The hyperfine ground state of a quantum dot with 52 nuclei

A spin 1/2, S₁, has H = Σ A S₁·I (model values, MHz) with 4 × ²⁷Al (I = 5/2, A = 40), 12 × ⁷¹Ga (I = 3/2, A = 8), 12 × ⁷¹Ga (I = 3/2, A = 6) and 24 × ¹¹⁵In (I = 9/2, A = 1). Bound the lowest energy E₀.

Bounds are rounded outwards (lower ones down, upper ones up), term by term in the sums for δ. Errors come from the printed bounds.

E₀ is at least the sum of the minima of H's parts, and for spins a ≤ b a dot product lies between −a(b+1) and ab. Nucleus by nucleus, E₀ ≥ −4×40×(1/2)×(5/2 + 1) − 12×8×(1/2)×(3/2 + 1) − 12×6×(1/2)×(3/2 + 1) − 24×1×(1/2)×(9/2 + 1) = −556.

Call the groups' total spins S₂ to S₅. A star of bonds has no sign problem, so by Perron–Frobenius the ground state has each at its largest size, K = 4×5/2 = 10 for S₂, 12×3/2 = 18 for S₃, 12×3/2 = 18 for S₄ and 24×9/2 = 108 for S₅. Lieb–Mattis gives its total spin, S = |10 + 18 + 18 + 108 − 1/2| = 307/2. The collinear state gives E₀ ≤ −(1/2)×(40×10 + 8×18 + 6×18 + 1×108) = −380, and group by group E₀ ≥ −40×(1/2)×(10 + 1) − 8×(1/2)×(18 + 1) − 6×(1/2)×(18 + 1) − 1×(1/2)×(108 + 1) = −407.5.

Slice the couplings into nested layers, each with one coupling to a sum of spins S(…):
  32 S₁·S₂ ≥ −32×(1/2)×(10 + 1) = −176
  2 S₁·S(2,3) ≥ −2×(1/2)×(28 + 1) = −29
  5 S₁·S(2,3,4) ≥ −5×(1/2)×(46 + 1) = −117.5
  S₁·S(2,3,4,5) ≥ −1×(1/2)×(154 + 1) = −77.5
So E₀ ≥ −400.

For spin 1/2 and A > 0 the ground state has every group up and the central spin down, mixed with single flip-flops. Its energy is −ΣAK/2 − δ, where the secular equation reads δ = Σ A²K/(2ΣAK + 2δ − A). Here 2ΣAK = 1520 and A²K = 40²×10 = 16000, 8²×18 = 1152, 6²×18 = 648, 1²×108 = 108. The right side falls with δ, so upper and lower bounds alternate, starting from half the largest A:
  δ ≤ 20 gives δ ≥ 16000/1520 + 1152/1552 + 648/1554 + 108/1559 ≥ 10.52 + 0.74 + 0.41 + 0.06 = 11.73
  δ ≥ 11.73 gives δ ≤ 16000/1503.46 + 1152/1535.46 + 648/1537.46 + 108/1542.46 ≤ 10.65 + 0.76 + 0.43 + 0.08 = 11.92
  δ ≤ 11.92 gives δ ≥ 16000/1503.84 + 1152/1535.84 + 648/1537.84 + 108/1542.84 ≥ 10.639 + 0.75 + 0.421 + 0.07 = 11.88
  δ ≥ 11.88 gives δ ≤ 16000/1503.76 + 1152/1535.76 + 648/1537.76 + 108/1542.76 ≤ 10.64 + 0.751 + 0.422 + 0.071 = 11.884
So E₀ ≥ −(1520/4 + 11.884) = −391.884, and E₀ ≤ −391.88.

From above, couple spins of sizes a and b to c (a ⊗ b → c), step by step. In a coupled state Sᵢ acts as gᵢS(X) (projection theorem), with g = 1 at first. Joining X to Y adds the energy G times the product S(X)·S(Y), where G = Σ A gᵢgⱼ over the bonds between them:
  Align S(2,3,4) to 46: g = 5/23 for spin 10 and 9/23 for spin 18.
  S₁ with S(2,3,4), 1/2 ⊗ 46 → 91/2: product (2115.75 − 0.75 − 2162)/2 = −23.5, G = 40×(5/23) + 8×(9/23) + 6×(9/23) = 326/23, energy −7661/23; g scales by (0.75 − 23.5)/2115.75 = −1/93 and 94/93.
  S(1,2,3,4) with S₅, 91/2 ⊗ 108 → 307/2: product (23715.75 − 2115.75 − 11772)/2 = 4914, G = 1×(−1/93) = −1/93, energy −1638/31.
So E₀ ≤ −7661/23 − 1638/31 < −385.92, with S = 307/2.

Diagonalizing 5 states certifies −391.8815 ≤ E₀ ≤ −391.8814 MHz. Measured from the upper end, and relative to the 11.8814 that it gains below the collinear state, the errors are 1381% for nuclei, 131% for groups, 68% for layers, 0.022% for δ's lower bound on E₀ and 50% for the coupled state. At total Sᶻ = 307/2, ⟨Sᶻ⟩ ≈ −0.484 for S₁, 9.986 for S₂, 17.999 for S₃, 17.999 for S₄ and 108.000 for S₅.